Classical spins with Dzyaloshinskii–Moriya terms on the bcc lattice, with J₁ and D₁

The infinite bcc lattice consists of the integer points (x, y, z) with all three coordinates even or all odd, with metric R² = x² + y² + z². Each site has a classical unit vector S in three dimensions, and each pair of class 1 has the energy J₁ S·S′ + D₁ n·(S×S′). For the separation (x, y, z) from S to S′, n is the shortest integer vector along it.

class | R² | example | pairs per site
1 | 3 | (0,0,0) to (1,1,1) | 4

Bound the ground-state energy per site, E₀, for (J₁, D₁) = (−1, 1), (3, −1), (−2, 1) and (1, −1).

Decimal bounds are rounded outwards (lower ones down, upper ones up). Gaps come from the printed bounds.

The Luttinger–Tisza method relaxes |S| = 1 on every site to ⟨|S|²⟩ = 1 on average. The energy is then a quadratic form in Fourier modes, so E₀ ≥ min λ(k), where λ is the lowest eigenvalue of Λ = ½ Σ M e^(ik·r), summed over the separations r, with M the matrix of a bond S·MS′. Here k·r = ux + vy + wz. The nonzero upper entries are
Λ(x,x) = Λ(y,y) = Λ(z,z) = 4J₁ cos u cos v cos w
Λ(x,y) = 4D₁ i cos u cos v sin w
Λ(x,z) = −4D₁ i cos u sin v cos w
Λ(y,z) = 4D₁ i sin u cos v cos w

Symmetric points of the zone, with some exact eigenvalues, are:
k₁ = (0°, 0°, 0°): 4J₁ (×3)
k₂ = (180°, 0°, 0°): −4J₁ (×3)
k₃ = (90°, 90°, 0°): 0 (×3)
k₄ = (90°, 90°, 90°): 0 (×3)

For (−1, 1), the largest singular value of M is 2 in class 1, so term by term E₀ ≥ −4·2 = −8.
In floating point, λ = −4, 4, 0, 0 at the symmetric points. The least found is −5.6569, at k = (45°, 0°, 0°). A grid of N steps along each reciprocal period misses at most B(2π/N)²/8, where B sums bounds on Λ's second derivatives in those phases. With B = 18, the grids N = 8, 64, 8192 (refined only where needed, in interval arithmetic) each have the least λ = −5.65685, and so prove E₀ ≥ −7.1, −5.679, −5.6569, in 0.5 s.
Coplanar spins at azimuth k·r on the site at r, with k = (0°, 0°, −45°), all at polar angle 90° (as whenever none is given), turning right-handedly about (0,0,1) and averaged over a common phase, have energies per site, coupling by coupling, of (−2.8284, −2.8284) and E ≤ −5.6568. So −5.6569 ≤ E₀ ≤ −5.6568. Relative to the size of the upper bound, the gaps were 41% (terms) and 0.0018% (Luttinger–Tisza, all from the grid and rounding).

For (3, −1), the largest singular value of M is √12 in class 1, so term by term E₀ ≥ −4·√12 ≥ −13.86.
Here λ = 12, −12, 0, 0 at the symmetric points. The least found is −12.6491, at k = (161.6°, 0°, 0°). With B = 30, the grids N = 8, 64, 8192 have the least λ = −12.2426, −12.6444, −12.6491, and so prove E₀ ≥ −14.6, −12.681, −12.6492, in 1 s.
Coplanar spins, optimized in the 7-site cell with periods (2,0,0), (0,2,0), (1,1,7) (directions not listed), have energies (−10.8116, −1.7355) and E ≤ −12.5471. Coplanar spins with k = (161.6°, 0°, 0°), turning right-handedly about (1,0,0) and averaged over a common phase, have energies (−11.3865, −1.2626) and E ≤ −12.6491. So −12.6492 ≤ E₀ ≤ −12.6491. The gaps were 9.6% (terms) and 0.00079% (Luttinger–Tisza, all from the grid and rounding).

For (−2, 1), the largest singular value of M is √7 in class 1, so term by term E₀ ≥ −4·√7 ≥ −10.59.
Here λ = −8, 8, 0, 0 at the symmetric points. The least found is −8.9443, at k = (26.6°, 0°, 0°). With B = 24, the grids N = 8, 64, 8192 have the least λ = −8.8284, −8.9410, −8.94427, and so prove E₀ ≥ −10.7, −8.970, −8.9443, in 0.9 s.
Coplanar spins, optimized in the 8-site cell with periods (1,1,1), (1,−1,1), (8,0,−8) (directions not listed), have energies (−6.8284, −2.0000) and E ≤ −8.8284. Coplanar spins with k = (0°, 0°, −26.6°), turning right-handedly about (0,0,1) and averaged over a common phase, have energies (−7.1532, −1.7910) and E ≤ −8.9442. So −8.9443 ≤ E₀ ≤ −8.9442. The gaps were 18% (terms) and 0.0011% (Luttinger–Tisza, all from the grid and rounding).

For (1, −1), the largest singular value of M is 2 in class 1, so term by term E₀ ≥ −4·2 = −8.
Here λ = 4, −4, 0, 0 at the symmetric points. The least found is −5.6569, at k = (135°, 0°, 0°). With B = 18, the grids N = 8, 64, 8192 each have the least λ = −5.65685, and so prove E₀ ≥ −7.1, −5.679, −5.6569, in 0.5 s.
Coplanar spins with k = (135°, 0°, 0°), turning right-handedly about (1,0,0) and averaged over a common phase, have energies (−2.8284, −2.8284) and E ≤ −5.6568. So −5.6569 ≤ E₀ ≤ −5.6568. The gaps were 41% (terms) and 0.0018% (Luttinger–Tisza, all from the grid and rounding).